Energy bounds for the spin-½ transverse-field Ising chain with bronze-mean bonds

An infinite chain has spins Sₙ of length ½ (ħ = 1). A bond of type A adds −SˣₙSˣₙ₊₁ to H, and one of type B adds −0.25 SˣₙSˣₙ₊₁. Each site adds −0.75 Sᶻₙ. The letters are those of the infinite word that A → AAAB, B → A generates. Bound the ground-state energy per site, e.

Bounds are rounded outwards (lower ones down, upper ones up). Gaps come from the printed bounds.

The word begins AAABAAABAAABAAAABAAABAAA. The letter counts transform by [[3, 1], [1, 0]], with leading eigenvalue (3 + √13)/2, so A and B have frequencies (1 + √13)/6 and (5 − √13)/6. Counting longer words in the substituted ones gives theirs likewise. Share each term equally among the windows of three spins that hold it. H is the sum of the windows' operators, so e is at least the mean of their lowest levels.

bonds | frequency | operator | lowest level
AA | (−2 + √13)/3 | −0.5 Sˣ₁Sˣ₂ − 0.5 Sˣ₂Sˣ₃ − 0.25 Sᶻ₁ − 0.25 Sᶻ₂ − 0.25 Sᶻ₃ | −0.4367
AB | (5 − √13)/6 | −0.5 Sˣ₁Sˣ₂ − 0.125 Sˣ₂Sˣ₃ − 0.25 Sᶻ₁ − 0.25 Sᶻ₂ − 0.25 Sᶻ₃ | −0.4067
BA | (5 − √13)/6 | −0.125 Sˣ₁Sˣ₂ − 0.5 Sˣ₂Sˣ₃ − 0.25 Sᶻ₁ − 0.25 Sᶻ₂ − 0.25 Sᶻ₃ | −0.4067

So e ≥ −0.4228.

On four spins equal shares give −0.4183. Shares may depend on the word, if they still add up along the chain. These optimized and rounded ones do better:

bonds | frequency | operator | lowest level
AAA | (−3 + √13)/2 | −0.26 Sˣ₁Sˣ₂ − 0.48 Sˣ₂Sˣ₃ − 0.26 Sˣ₃Sˣ₄ − 0.04 Sᶻ₁ − 0.34 Sᶻ₂ − 0.32 Sᶻ₃ − 0.05 Sᶻ₄ | −0.4227
AAB | (5 − √13)/6 | −0.26 Sˣ₁Sˣ₂ − 0.74 Sˣ₂Sˣ₃ − 0.13 Sˣ₃Sˣ₄ − 0.04 Sᶻ₁ − 0.38 Sᶻ₂ − 0.7 Sᶻ₃ − 0.01 Sᶻ₄ | −0.6089
ABA | (5 − √13)/6 | −0.01 Sᶻ₄ | −0.005
BAA | (5 − √13)/6 | −0.12 Sˣ₁Sˣ₂ − 0.74 Sˣ₂Sˣ₃ − 0.26 Sˣ₃Sˣ₄ − 0.7 Sᶻ₂ − 0.36 Sᶻ₃ − 0.05 Sᶻ₄ | −0.5995

So e ≥ −0.4100.

From above, cut the chain into blocks in symmetrized ground states, so that cut bonds average to zero. For example, open blocks have ground energies −0.791 for A, −0.753 for B, −1.626 for AAA, −1.586 for AAB and −1.584 for ABA. Optimized cuts give e ≤ −0.393 for blocks of up to 2 spins, −0.4042 for 4, −0.40729 for 6, −0.40750 for 8, −0.40764 for 10, −0.40765 for 12 and −0.40775 for 14. With up to six, the main blocks are AAA (65% of the spins) and AAAA (35%). After 6 substitutions A and B become blocks of 1549 and 469 spins that tile the chain with the frequencies of A and B. On them, matrix-product states of bond dimension 16 have energies of at most −631.93 and −191.34, so the mean energy over the mean length gives e ≤ −0.40796.

In the optimized lower bounds below, each window may pass to the next any operator on their common spins, which can beat the shares printed above. A gap is the distance to −0.40796, as a fraction of |e| ≈ 0.40796.

spins | words | equal shares | gap | optimized | gap | time
3 | 3 | −0.4228 | 3.6% | −0.4145 | 1.6% | 0.1 s
4 | 4 | −0.4183 | 2.5% | −0.4098 | 0.45% | 0.1 s
5 | 5 | −0.4158 | 1.9% | −0.40839 | 0.11% | 0.3 s
6 | 6 | −0.4143 | 1.6% | −0.40809 | 0.032% | 1 s

Hence −0.40809 ≤ e ≤ −0.40796. The lower bound comes from the optimized windows of six spins in this table, by a separate certificate that is not printed.